Is there a complete gap above band 3 of a hexagonal lattice with plane group p6?

An atom in the infinite continuum has H = −∇² + V with

V = −[cos(2x − y) + cos(x − 2y) + cos(x + y)] − [cos(3x − y) + cos(2x − 3y) + cos(x + 2y)] + 0.8 [cos(3x − 2y) + cos(2x + y) + cos(x − 3y)].

The coordinates are the phases bᵢ·r of the cell's reciprocal basis, so ∇² = ∂x² + ∂x∂y + ∂y², with energies in units of ħ²b₁²/2m. Reciprocal vectors G = (h, j) have integer entries, and |G|² = h² + hj + j². Bound Δ = min E₄(k) − max E₃(k), over the whole Brillouin zone of the primitive cell.

Bounds are rounded outwards (lower ones down, upper ones up), and squared distances are rounded up. Percentages and bounds on Δ come from the printed numbers, unless marked “before rounding” or “by slope”.

Term by term V ≥ −(1×3 + 1×3 + 0.8×3) = −8.4, and subdividing the cell proves V ≥ v = −3.61. Treated as separate oscillators (uncertified), the wells give Δ ≈ 1.3.

well at (in units of π) | per primitive cell | V | curvatures κ | quanta √(2κ) | lowest level
(0, 0) | 1 | −3.60 | 6.60, 6.60 | 3.63, 3.63 | 0.03
(0.31, 0.96) | 6 | −3.37 | 6.51, 16.5 | 3.61, 5.74 | 1.31
(2/3, 4/3) | 2 | −2.70 | 3.45, 3.45 | 2.63, 2.63 | −0.07

Symmetry and time reversal leave 1/6 of the zone, a triangle with corners Γ = (0, 0), K′ = (2/3, −1/3) and K = (1/3, 1/3), where |k|² ≤ 1/3. Plane waves up to a cutoff give upper bounds. On the rest H(k) ≥ d(G) = (|G| − |k|max)² − 3.61. If every d exceeds 0.7, subtracting Σ V|G⟩⟨G|V/(d − 0.7) over them (Schur) gives a lower matrix, whose levels below 0.7 are lower bounds at every k. Where a coarse search puts the edges, the two matrices give:

G² up to | waves | least d | E₃ at Γ | E₄ at M = (1/2, 0)
3 | 13 | (√4 − 0.577)² − 3.61 ≈ −1.6 | ≤ 0.01, no lower bound | ≤ 1.11, no lower bound
4 | 19 | (√7 − 0.577)² − 3.61 ≈ 0.67 | ≤ −0.27, no lower bound | ≤ 0.89, no lower bound
13 | 55 | (√16 − 0.577)² − 3.61 ≈ 8.1 | [−0.4926, −0.4842] | [0.514, 0.541]
27 | 97 | (√28 − 0.577)² − 3.61 ≈ 18.6 | [−0.48846, −0.48823] | [0.5245, 0.5275]
49 | 187 | (√52 − 0.577)² − 3.61 ≈ 40.4 | [−0.48838, −0.48837] | [0.52529, 0.52531]

With 187 waves, the symmetry points and corners show that Δ ≤ 0.53 + 0.49 = 1.02:

k | levels for V = 0 | lower bands, roughly | E₃ | E₄
Γ | 0, 1 (×6) | −0.8, −0.5 | [−0.49, −0.48] | [0.62, 0.63]
M = (1/2, 0) | 1/4 (×2), 3/4 (×2) | −0.7, −0.6 | [−0.54, −0.53] | [0.52, 0.53]
K′ | 1/3 (×3), 4/3 (×3) | −0.6, −0.6 | [−0.61, −0.60] | [0.62, 0.63]

In between, use that H(k) − |k|² is affine in k. Cut the domain into six cells and freeze the three lowest states of each centre. Their top Ritz value is at least E₃ and convex in k, so the corners prove E₃ ≤ −0.44:

corners | top Ritz value there
Γ, (1/3, −1/6), (1/6, 1/6) | −0.44, −0.48, −0.48
(1/6, 1/6), (1/3, −1/6), (1/3, 1/12) | −0.50, −0.47, −0.52
(1/6, 1/6), (1/3, 1/12), K | −0.51, −0.51, −0.57
(1/3, −1/6), (1/2, 0), (1/3, 1/12) | −0.49, −0.52, −0.51
(1/3, −1/6), K′, (1/2, 0) | −0.50, −0.57, −0.48
(1/3, 1/12), (1/2, 0), K | −0.52, −0.50, −0.56

For E₄, cut the domain afresh, and in each cell add to the lower matrix a large multiple of the projector on the centre's three lowest states. That has rank three, so the least eigenvalue μ is still at most E₄. For any point c, μ − |k − c|² is concave in k, so its least value at the corners bounds the whole cell. With rounded entries this gives E₄ ≥ 0.47:

corners | μ there | c | squared distance to c | least difference
Γ, (1/3, −1/6), (1/6, 1/6) | 0.58, 0.55, 0.55 | (0.23, 0) | 0.06, 0.03, 0.03 | 0.52
(1/6, 1/6), (1/3, −1/6), (1/3, 1/12) | 0.56, 0.54, 0.54 | (0.33, −0.04) | 0.04, 0.02, 0.02 | 0.52
(1/6, 1/6), (1/3, 1/12), K | 0.57, 0.52, 0.61 | (1/3, 1/12) | 0.03, 0, 0.07 | 0.52
(1/3, −1/6), (1/2, 0), (1/3, 1/12) | 0.55, 0.52, 0.52 | (0.42, −0.02) | 0.05, 0.01, 0.01 | 0.50
(1/3, −1/6), K′, (1/2, 0) | 0.56, 0.60, 0.48 | (1/2, 0) | 0.09, 0.09, 0 | 0.47
(1/3, 1/12), (1/2, 0), K | 0.54, 0.49, 0.60 | (1/2, 0) | 0.03, 0, 0.09 | 0.49

Conversely, E₃ ≥ −0.48838 at Γ and E₄ ≤ 0.52531 at M = (1/2, 0), so Δ ≤ 1.01369. The slack is the distance to that, as a share of its size. Now bisect the worst cell repeatedly, each half keeping its parent's bound if that is better. Here the corner values and distances aren't rounded. For comparison, the last column uses only that √(E + 3.61) has slope at most 1 in k, with at least as many cells.

cells | max E₃ ≤ | min E₄ ≥ | Δ ≥ | slack | time | Δ ≥, by slope
1 + 1 | −0.31 | 0.40 | 0.71 | 30% | 26 ms | −1.47
6 + 6 | −0.443 | 0.489 | 0.932 | 8.1% | 0.2 s | −0.26
24 + 24 | −0.4882 | 0.5235 | 1.0117 | 0.20% | 0.8 s | 0.37
24 + 100 | −0.48823 | 0.52529 | 1.01352 | 0.017% | 2.5 s | 0.70

So 1.01352 ≤ Δ ≤ 1.01369, and the gap is complete. Before rounding, the cutoff's uncertainty in the two levels behind the upper bound makes up 4.0% of this interval. Discarding the cells whose bounds rule them out puts the maximum within 0.073 of Γ and the minimum within 0.0091 of M = (1/2, 0), up to symmetry, so the gap is indirect. The oscillator estimate is about 1.3 times the gap.

The same proof at other depths gives:

V scaled by | max E₃ | min E₄ | Δ
0.25 | [0.71, 0.72] | [0.82, 0.84] | [0.10, 0.13]
0.5 | [0.36, 0.37] | [0.81, 0.83] | [0.44, 0.47]
0.75 | [−0.05, −0.04] | [0.71, 0.72] | [0.75, 0.77]
1 | [−0.48838, −0.48823] | [0.52529, 0.52531] | [1.01352, 1.01369]